A two-electron CdSe quantum dot in a magnetic field

Two electrons move in a continuous plane with ħω₀ = 10 meV of parabolic confinement and a perpendicular field of 10 T. CdSe is modelled by one band with m* = 0.13, dielectric constant 9.5 and |g*| = 0.7, taking 1 hartree = 27211.4 meV and μ_B = 0.057884 meV/T as exact. Is the ground state a singlet or a triplet?

Bounds on ε, on energies and on the fields at which levels change order are rounded outwards (lower ones down, upper ones up). Percentages come from the printed bounds.

In meV, ½ħω_c = 0.057884 × 10/0.13 = 4.45262, ħω = √(10² + 4.45262²) = 10.9465, and the effective hartree is 27211.4 × 0.13/9.5² = 39.1965. So the relative motion is p² + r²/4 + λ/r with λ = √(39.1965/10.9465) = 1.89228. If λ/r raises its lowest level of angular momentum m by ε, the energy is 10.9465(2 + m + ε) − 4.45262m, less 0.7 × 0.057884 × 10 = 0.40519 for the triplets of odd m. Only m ≥ 0 can win.

In the free state, Bazley gives ε ≥ min(λ/⟨r⟩, 2), and first order ε ≤ λ⟨r⟩/(2m + 1). The tangent 1/r ≥ 3/2a − r²/2a³ leaves an oscillator.
m | ⟨r⟩ | Bazley | a | tangent | first order
0 | √(π/2) | 1.509 | 1.8 | 1.5769 + 1(√0.3511 − 1), so 1.169 | 2.372
1 | (3/2)√(π/2) | 1.006 | 2.2 | 1.2902 + 2(√0.6446 − 1), so 0.895 | 1.186
2 | (15/8)√(π/2) | 0.805 | 2.6 | 1.0917 + 3(√0.7847 − 1), so 0.749 | 0.890

Now let f be that state times n powers of r. Rayleigh–Ritz gives upper bounds, and the inner projection λ/r ≥ λ|g⟩⟨g|r|g⟩⁻¹⟨g|, on the functions g = (free Hamiltonian − energy)f, gives lower ones.
m | at λ = 0 | simple bounds | n = 8
0 | 21.893 | [38.411, 47.859] | [39.95852, 39.95853]
1 | 27.982 | [38.993, 40.965] | [39.85997, 39.85998]
2 | 34.881 | [43.692, 44.624] | [44.21139, 44.21140]
The tangent at a = 2.9 puts m = 3 above 48.143 even with the Zeeman term, and rises by about 5.6 for each further m. So the ground state is the m = 1 triplet, with the m = 0 singlet 0.09854 to 0.09856 meV higher. Of the listed m, the simple bounds would leave m = 0 and 1 open.

The first five m have these energies at other fields, where a higher m may lie lower.
B (T) | ħω | λ | m = 0 | m = 1 | m = 2 | m = 3 | m = 4
0 | √(100 + 0²) = 10.00 | 1.980 | [37.075, 37.076] | [41.311, 41.312] | [48.901, 48.902] | [57.547, 57.548] | [66.660, 66.661]
2.5 | √(100 + 1.113²) = 10.06 | 1.974 | [37.264, 37.265] | [40.320, 40.321] | [46.950, 46.951] | [54.439, 54.440] | [62.599, 62.600]
5 | √(100 + 2.226²) = 10.24 | 1.956 | [37.824, 37.825] | [39.766, 39.767] | [45.541, 45.542] | [51.984, 51.985] | [59.306, 59.307]
15 | √(100 + 6.679²) = 12.03 | 1.805 | [43.202, 43.203] | [41.284, 41.285] | [44.541, 44.542] | [47.778, 47.779] | [52.751, 52.752]
20 | √(100 + 8.905²) = 13.39 | 1.711 | [47.251, 47.252] | [43.694, 43.695] | [46.110, 46.111] | [48.191, 48.192] | [52.447, 52.448]
30 | √(100 + 13.358²) = 16.686 | 1.533 | [56.812, 56.813] | [50.378, 50.379] | [51.638, 51.639] | [51.950, 51.951] | [55.325, 55.326]

These selected pairs of levels provably change order:
m | n | between (T) | width/upper end | time
0 and 1 | 2 | 9.44 and 10.04 | 6.0% | 0.26 s
0 and 1 | 3 | 9.7436 and 9.7476 | 0.041% | 0.25 s
0 and 1 | 4 | 9.74453 and 9.74466 | 0.0013% | 0.23 s
0 and 1 | 6 | 9.74455 and 9.74456 | 0.00010% | 0.21 s
1 and 3 | 8 | 37.36519 and 37.36520 | 2.7×10⁻⁵% | 0.27 s
1 and 2 | 8 | 51.77730 and 51.77731 | 1.9×10⁻⁵% | 0.33 s